Density-matrix conditions for a C₁₁H₁₁ cation with one pentagon in the Hubbard model

The neutral parent is C₁₁H₁₁, with the SMILES [CH2]C(=C)C=C1C(=C)C=CC1=C. Its 11 carbons, numbered in that order, have one π orbital each, and the 11 bonds are 1–2–3, 4–5–6–7, 8–9–10–11, 2–4, 5–10 and 6–8. The Hamiltonian is H = −t Σ hᵢⱼ + U Σ nᵢ↑nᵢ↓, where hᵢⱼ = Σσ (c†ᵢσ cⱼσ + h.c.) hops along a bond. Here t = 1 and U = 8, so energies are in units of t.

We bound E₀, the lowest energy of this finite lattice model with 10 π electrons and any spin, by minimizing ⟨H⟩ under conditions that every two-electron density matrix obeys. The dual solutions are verified in interval arithmetic.

Bounds are rounded outwards (lower ones down, upper ones up). Gaps, gains and their percentages come from the printed numbers.

The Hückel levels are −2.334, −1.745, −1.247, −0.878, −0.330, 0, 0.445, 0.476, 1.643, 1.802 and 2.169, so 10 free electrons close a shell below a gap of 0.330. The best determinant found, with Sᶻ = 1, gives E₀ ≤ −3.729 and a Lanczos vector of spin 1 over 213,444 determinants gives E₀ ≤ −5.115, a correlation energy of 1.386.

Averaged over spin rotations and the four permutations of the atoms that preserve H, the one- and two-electron density matrices have 1495 distinct entries, which fix ⟨H⟩ and are tied by ⟨Σnᵢ⟩ = 10 and ⟨c†c(Σnᵢ − 10)⟩ = 0. Condition D asks for ⟨A†A⟩ ≥ 0 for every combination A of products cc, which gives blocks of 66 singlet and 55 triplet pairs. Alone, it lets all 45 electron pairs take the ground state of two electrons with the one-body terms divided by 9. That energy is at least −0.4643 for a singlet and −0.4532 for a triplet, so E₀ ≥ 45×(−0.4643) = −20.8935. This puts 8.30 electrons in one orbital.

Q does the same for c†c†, and G for c†c less a constant, with 121 charge and 121 spin operators. T1 and T2 ask for ⟨A†A + AA†⟩ ≥ 0 with A made of ccc or of c†cc, in which three-electron terms cancel. Here their terms lie on at most two atoms or on one of the 15 connected triples. Symmetry splits the blocks further.

conditions | largest block | seconds | E₀ ≥ | gap/correlation energy
DQ | 35 | 3.5 | −9.386 | 308%
DG | 59 | 8.7 | −6.733 | 117%
DQG | 59 | 10 | −6.448 | 96%
DQG + T1 | 68 | 13 | −5.918 | 58%
DQG + T2 terms within a bond | 59 | 10 | −6.372 | 91%
DQG + T2 terms on any two atoms | 163 | 16 | −5.816 | 51%
DQG + T1 + T2 | 211 | 28 | −5.560 | 32%

The optima found violate the missing conditions by these lowest eigenvalues, for A with a unit vector of coefficients over distinct products of spin orbitals.

optimum | Q (singlet, triplet) | G (charge, spin) | T1 (spin ½, 3/2) | T2 (spin ½, 3/2)
D | −3.6, −3.6 | −11, −33 | −3.0, −2.2 | −17, −16
DQ | imposed | −0.77, −0.85 | −0.14, −0.085 | −0.81, −0.84
DG | −0.10, −0.023 | imposed | −0.10, −0.033 | −0.13, −0.059
DQG | imposed | imposed | −0.091, −0.020 | −0.10, −0.058
DQG + T1 | imposed | imposed | imposed | −0.083, −0.057

A most violated T2 operator at the DQG optimum has 4%, 65% and 31% of its weight on one, two and three atoms. Of the 0.888 that T1 and T2 gain together, T1 alone brings 60% and T2 within bonds 9%. Taking one block out of DQG lowers its unrounded bound by 1.246 for D's singlets, 0.449 for G's spin block, 0.284 for Q's singlets, 0.107 for G's charge block and 0.022 for D's triplets, and by under 0.001 for Q's triplets. Some of the uncertified optimal moments compare with the symmetry-averaged trial state's as follows.

moment | DQ | DQG | all five | trial state
⟨n₁⟩ | 0.916 | 0.936 | 0.956 | 0.979
⟨n₂⟩ | 0.895 | 0.884 | 0.916 | 0.935
⟨n₄⟩ | 0.906 | 0.898 | 0.883 | 0.870
⟨n₅⟩ | 0.904 | 0.880 | 0.845 | 0.799
⟨n₆⟩ | 0.902 | 0.888 | 0.880 | 0.860
⟨n₁↑n₁↓⟩ | 0.005 | 0.009 | 0.016 | 0.017
⟨n₂↑n₂↓⟩ | 0.014 | 0.027 | 0.045 | 0.045
⟨n₄↑n₄↓⟩ | 0.009 | 0.017 | 0.028 | 0.027
⟨n₅↑n₅↓⟩ | 0.011 | 0.024 | 0.036 | 0.034
⟨n₆↑n₆↓⟩ | 0.012 | 0.027 | 0.039 | 0.037
⟨h₁₂⟩ | 1.019 | 0.730 | 0.686 | 0.638
⟨h₂₄⟩ | 0.702 | 0.716 | 0.718 | 0.631
⟨h₄₅⟩ | 1.151 | 0.784 | 0.839 | 0.832
⟨h₅₆⟩ | 0.647 | 0.660 | 0.690 | 0.636
⟨h₆₇⟩ | 1.187 | 0.790 | 0.776 | 0.789
⟨S₁·S₂⟩ | −0.919 | −0.373 | −0.341 | −0.360
⟨S₂·S₄⟩ | −0.379 | −0.259 | −0.237 | −0.221
⟨S₄·S₅⟩ | −1.084 | −0.314 | −0.311 | −0.289
⟨S₅·S₆⟩ | −0.316 | −0.172 | −0.158 | −0.098
natural occupation 4 | 1.772 | 1.344 | 1.351 | 1.423
natural occupation 5 | 1.085 | 1.006 | 0.931 | 1.000
natural occupation 6 | 0.745 | 0.861 | 0.918 | 0.951
natural occupation 7 | 0.221 | 0.536 | 0.538 | 0.537

As U varies, the first three rungs give these lower bounds.

U | best determinant | trial spin | E₀ ≤ | DQ | DG | DQG | last gap/correlation energy
−4 | −24.789 | 0 | −26.041 | −180.929 | −26.575 | −26.477 | 35%
1 | −10.701 | 0 | −10.922 | −11.532 | −10.994 | −10.973 | 23%
2 | −8.692 | 1 | −9.281 | −10.809 | −9.617 | −9.558 | 47%
4 | −5.819 | 1 | −7.157 | −10.055 | −8.004 | −7.859 | 52%
8 | −3.729 | 1 | −5.115 | −9.386 | −6.733 | −6.448 | 96%
16 | −2.761 | 1 | −3.768 | −8.903 | −6.076 | −5.631 | 185%